Sharing out the kinetic energy in H₅⁴⁺ as a piece of the face-centred cubic lattice

Nuclei 1–5, each of charge 1, are fixed at (0,1,1), (1,0,1), (1,1,0), (2,1,1) and (3,2,1), in units of 1.5/√2. An electron in ℝ³, at distances r₁, …, r₅ from them, has H = −½Δ − 1/r₁ − … − 1/r₅ in atomic units. How well do fragments of fewer than 5 nuclei bound its ground energy E from below?

Bounds are rounded outwards (lower ones down, upper ones up). Gaps, and the percentages of them closed, come from the printed bounds.

The point group is C₁, and no two sites are equivalent. The distances are
site | to 1 | to 2 | to 3 | to 4 | to 5
1 | 0 | 1.5 | 1.5 | 2.12 | 3.35
2 | 1.5 | 0 | 1.5 | 1.5 | 3
3 | 1.5 | 1.5 | 0 | 1.5 | 2.60
4 | 2.12 | 1.5 | 1.5 | 0 | 1.5
5 | 3.35 | 3 | 2.60 | 1.5 | 0

If H is an average of Hamiltonians with charges on fewer sites, E is at least the average of their ground energies, since H's ground state is a trial state for each of these fragments. Single atoms do best with charge 5 each and the weights 1/5, 1/5, 1/5, 1/5 and 1/5, which gives E ≥ −12.5. For more sites, a search with linear programs picks weights, and charges in steps of 0.5. Beyond pairs it skips some sets of sites, favouring the most spread out. Pairs are certified in spheroidal coordinates, larger fragments by Birman–Schwinger.

With nearest-neighbour pairs:
−½Δ − 2.5/r₁ − 2.5/r₂ (sites 1.5 apart) ≥ −5.124, weight 1/5
−½Δ − 2.5/r₁ − 2.5/r₃ (sites 1.5 apart) ≥ −5.124, weight 1/5
−½Δ − 2.5/r₂ − 2.5/r₃ (sites 1.5 apart) ≥ −5.124, weight 1/5
−½Δ − 2.5/r₄ − 2.5/r₅ (sites 1.5 apart) ≥ −5.124, weight 2/5
The charges add up: (1/5)(2.5) + (1/5)(2.5) = 1 on {1}; (1/5)(2.5) + (1/5)(2.5) = 1 on {2}; (1/5)(2.5) + (1/5)(2.5) = 1 on {3}; (2/5)(2.5) = 1 on {4}; (2/5)(2.5) = 1 on {5}. So E ≥ −(1/5)(5.124) − (1/5)(5.124) − (1/5)(5.124) − (2/5)(5.124) ≥ −5.124.

With all pairs:
−½Δ − 2.5/r₁ − 2.5/r₄ (sites 2.12 apart) ≥ −4.428, weight 2/5
−½Δ − 2.5/r₂ − 2.5/r₃ (sites 1.5 apart) ≥ −5.124, weight 1/5
−½Δ − 2.5/r₂ − 2.5/r₅ (sites 3 apart) ≥ −3.983, weight 1/5
−½Δ − 2.5/r₃ − 2.5/r₅ (sites 2.60 apart) ≥ −4.139, weight 1/5
The charges add up: (2/5)(2.5) = 1 on {1}; (1/5)(2.5) + (1/5)(2.5) = 1 on {2}; (1/5)(2.5) + (1/5)(2.5) = 1 on {3}; (2/5)(2.5) = 1 on {4}; (1/5)(2.5) + (1/5)(2.5) = 1 on {5}. So E ≥ −(2/5)(4.428) − (1/5)(5.124) − (1/5)(3.983) − (1/5)(4.139) ≥ −4.421.

With triples:
−½Δ − 2.5/r₁ − 2.5/r₄ (sites 2.12 apart) ≥ −4.428, weight 2/5
−½Δ − 1.5/r₂ − 1.5/r₃ − 1.5/r₅ (sites 1.5, 3, 2.60 apart) ≥ −2.917, weight 2/5
−½Δ − 2/r₂ − 2/r₃ − 2/r₅ ≥ −4.395, weight 1/5
The charges add up: (2/5)(2.5) = 1 on {1}; (2/5)(1.5) + (1/5)(2) = 1 on {2}; (2/5)(1.5) + (1/5)(2) = 1 on {3}; (2/5)(2.5) = 1 on {4}; (2/5)(1.5) + (1/5)(2) = 1 on {5}. So E ≥ −(2/5)(4.428) − (2/5)(2.917) − (1/5)(4.395) ≥ −3.817.

With quadruples:
−½Δ − 1.5/r₁ − 1.5/r₂ − 1.5/r₃ − 2/r₅ (sites 1.5, 1.5, 3.35, 1.5, 3, 2.60 apart) ≥ −4.303, weight 2/9
−½Δ − 1.5/r₁ − 1/r₂ − 1.5/r₄ − 0.5/r₅ (sites 1.5, 2.12, 3.35, 1.5, 3, 1.5 apart) ≥ −3.033, weight 2/15
−½Δ − 1.5/r₁ − 1.5/r₂ − 1.5/r₄ − 0.5/r₅ ≥ −3.567, weight 1/9
−½Δ − 1.5/r₁ − 1.5/r₃ − 1.5/r₄ − 1/r₅ (sites 1.5, 2.12, 3.35, 1.5, 2.60, 1.5 apart) ≥ −3.819, weight 1/5
−½Δ − 1/r₂ − 1/r₃ − 1/r₄ − 0.5/r₅ (sites 1.5, 1.5, 3, 1.5, 2.60, 1.5 apart) ≥ −2.271, weight 4/15
−½Δ − 1.5/r₂ − 1.5/r₃ − 1/r₄ − 1.5/r₅ ≥ −3.754, weight 1/15
The charges add up: (2/9)(1.5) + (2/15)(1.5) + (1/9)(1.5) + (1/5)(1.5) = 1 on {1}; (2/9)(1.5) + (2/15)(1) + (1/9)(1.5) + (4/15)(1) + (1/15)(1.5) = 1 on {2}; (2/9)(1.5) + (1/5)(1.5) + (4/15)(1) + (1/15)(1.5) = 1 on {3}; (2/15)(1.5) + (1/9)(1.5) + (1/5)(1.5) + (4/15)(1) + (1/15)(1) = 1 on {4}; (2/9)(2) + (2/15)(0.5) + (1/9)(0.5) + (1/5)(1) + (4/15)(0.5) + (1/15)(1.5) = 1 on {5}. So E ≥ −(2/9)(4.303) − (2/15)(3.033) − (1/9)(3.567) − (1/5)(3.819) − (4/15)(2.271) − (1/15)(3.754) ≥ −3.377.

All 5 nuclei together, with 8 Sturmian shells each, give −3.171 ≤ E ≤ −3.159 in 1.4 s. Gaps are measured from −3.159.
fragments | site sets tried | lower | gap/(−E) | previous gap closed | added time
atoms | 5 | −12.5 | 296% | – | –
nearest-neighbour pairs | 6 | −5.124 | 62% | 79% | 80 ms
all pairs | 10 | −4.421 | 40% | 36% | 0.2 s
triples | 6 | −3.817 | 21% | 48% | 13 s
quadruples | 4 | −3.377 | 6.9% | 67% | 37 s

By weight, the chosen pairs are 2.27 apart, against 2.01 over all 10 pairs. Searching again without one pair takes −4.421 to −4.628 for {1,4}, −4.540 for {2,5}, −4.529 for {2,3} and −4.509 for {3,5}. The pair bound lets each fragment choose its own state, with these uncertified moments:
state | ⟨−½Δ⟩ | ⟨1/r⟩ at 1 | ⟨1/r⟩ at 2 | ⟨1/r⟩ at 3 | ⟨1/r⟩ at 4 | ⟨1/r⟩ at 5
{1,4}, charges 2.5, 2.5 | 2.79 | 1.44 | – | – | 1.44 | –
{2,3}, charges 2.5, 2.5 | 2.76 | – | 1.58 | 1.58 | – | –
{2,5}, charges 2.5, 2.5 | 3.01 | – | 1.40 | – | – | 1.40
{3,5}, charges 2.5, 2.5 | 2.92 | – | – | 1.41 | – | 1.41
all 5 | 0.91 | 0.754 | 0.939 | 0.977 | 0.952 | 0.453
On average they pay 2.85 of kinetic energy for 7.27 of attraction, where the real state pays 0.91 for 4.1.

The nuclei repel by at least 5.487, so the −5.124 from nearest-neighbour pairs, unlike the atoms' bound, puts this geometry above −0.5, the energy of hydrogen and 4 distant bare nuclei.